Frustrating spins 1/2 on a 10-site fragment of the face-centred cubic lattice

All 10 sites have spin s = 1/2. H = Σ J Sᵢ·Sⱼ over 19 bonds:
J = 1 on 1–2, 2–3, 3–4, 3–5, 3–7, 3–8, 3–9, 4–10, 5–10, 6–7, 8–10, 9–10
J = x on 2–4, 2–5, 3–10, 4–8, 5–9, 7–8, 7–9
As x rises from 0, bound the first point x* at which the ground state's total spin changes.

Bounds are rounded outwards (lower ones down, upper ones up), and the intercepts and slopes of the states' lines are rounded up. Percentages come from the printed bounds.

Write H = A + xB. For x ≤ 0, Lieb–Mattis applies to the sublattices {1,3,6,10} and {2,4,5,7,8,9}, of spins 4×1/2 = 2 and 6×1/2 = 3, so S = 1. Let E be the lowest energy with S = 1, and F that of the other 5 sectors. Certified diagonalization (<0.1 s) gives, at x = 0:
S | multiplets | energy ≥ | slope ⟨B⟩ ≤
0 | 42 | −3.698 | −0.025
1 | 90 | −4.677 | 1.206
2 | 75 | −3.910 | 1.439
3 | 35 | −3.012 | 1.666
4 | 9 | −0.675 | 1.565
The one sector left out has energy ≥ 2.999.

Split B into solvable pieces, with S(…) summing spins:
  0.5 S₂·S(4,5) ≥ −0.5×(1/2)×(1 + 1) = −0.5; likewise S₇·S(8,9)
  0.5 S₄·S(2,8) ≥ −0.5×(1/2)×(1 + 1) = −0.5; likewise S₅·S(2,9), S₈·S(4,7) and S₉·S(5,7)
  S₃·S₁₀ ≥ −(1/2)×(1/2 + 1) = −0.75
Pairs in several pieces get their full J: 2×0.5 = 1 on 2–4, 4–8 (and pairs equivalent by symmetry). So B ≥ −2×0.5 − 4×0.5 − 0.75 = −3.75. By Weyl, F ≥ −3.91 − 3.75x while E's state at x = 0 gives E ≤ −4.676 + 1.206x, so x* ≥ 0.766/4.956 ≥ 0.154.

E and F are concave, so they lie above their chords and below their states' lines ⟨A⟩ + x⟨B⟩. The spin holds while one of E's lines is under F's chords, and has changed once one of F's lines is under E's chords. A coarse scan first finds the spin changed at x = 1, so start there.
x = 1: E ≥ −4.364 with line −3.495 − 0.867x, and F ≥ −4.43 (S = 0) with line −3.204 − 1.224x.
  −4.676 + 1.206x minus F's chord is −0.766 at 0 and 0.96 at 1, so x* ≥ 1×0.766/1.726 ≥ 0.44.
  −3.204 − 1.224x minus E's chord is 1.473 at 0 and −0.064 at 1, so x* ≤ 1×1.473/1.537 ≤ 0.96.
x = 0.7: E ≥ −4.211 with line −4.128 − 0.117x, and F ≥ −4.103 (S = 0) with line −3.436 − 0.95x.
  [0, 0.7] is safe: at worst, at 0.7, −4.209 < −4.103.
  −4.128 − 0.117x minus F's chord is −0.1069 at 0.7 and 0.185 at 1, so x* ≥ 0.7 + 0.3×0.1069/0.2919 ≥ 0.80.
  −3.204 − 1.224x minus E's chord is 0.1502 at 0.7 and −0.064 at 1, so x* ≤ 0.7 + 0.3×0.1502/0.2142 ≤ 0.92.
x = 0.85: E ≥ −4.259 with line −3.819 − 0.516x, and F ≥ −4.256 (S = 0) with line −3.328 − 1.09x.
  [0.7, 0.85] is safe: at worst, at 0.85, −4.257 < −4.256.
  −3.819 − 0.516x minus F's chord is −0.0016 at 0.85 and 0.095 at 1, so x* ≥ 0.85 + 0.15×0.0016/0.0966 ≥ 0.8524.
  −3.328 − 1.09x minus E's chord is 0.0045 at 0.85 and −0.054 at 1, so x* ≤ 0.85 + 0.15×0.0045/0.0585 ≤ 0.8616.
x = 0.865: E ≥ −4.2667 with line −3.7868 − 0.5547x, and F ≥ −4.272 (S = 0) with line −3.317 − 1.1039x.
  −3.7868 − 0.5547x minus F's chord is −0.002295 at 0.85 and 0.0053845 at 0.865, so x* ≥ 0.85 + 0.015×0.002295/0.0076795 ≥ 0.8544.
  −3.317 − 1.1039x minus E's chord is 0.003685 at 0.85 and −0.0051735 at 0.865, so x* ≤ 0.85 + 0.015×0.003685/0.0088585 ≤ 0.8563.

So 0.8544 ≤ x* ≤ 0.8563. The width is 0.22% of the lower end, and Weyl's bound reached 18% of that end. To first order in x, S = 0 would cross at (−3.698 + 4.677)/(1.206 + 0.025) ≈ 0.795. Classical spins start to cant near 0.323. Further diagonalization finds a ground state with S = 0 at x = 0.858, 1, 1.5, 2, 3, 5 and 10.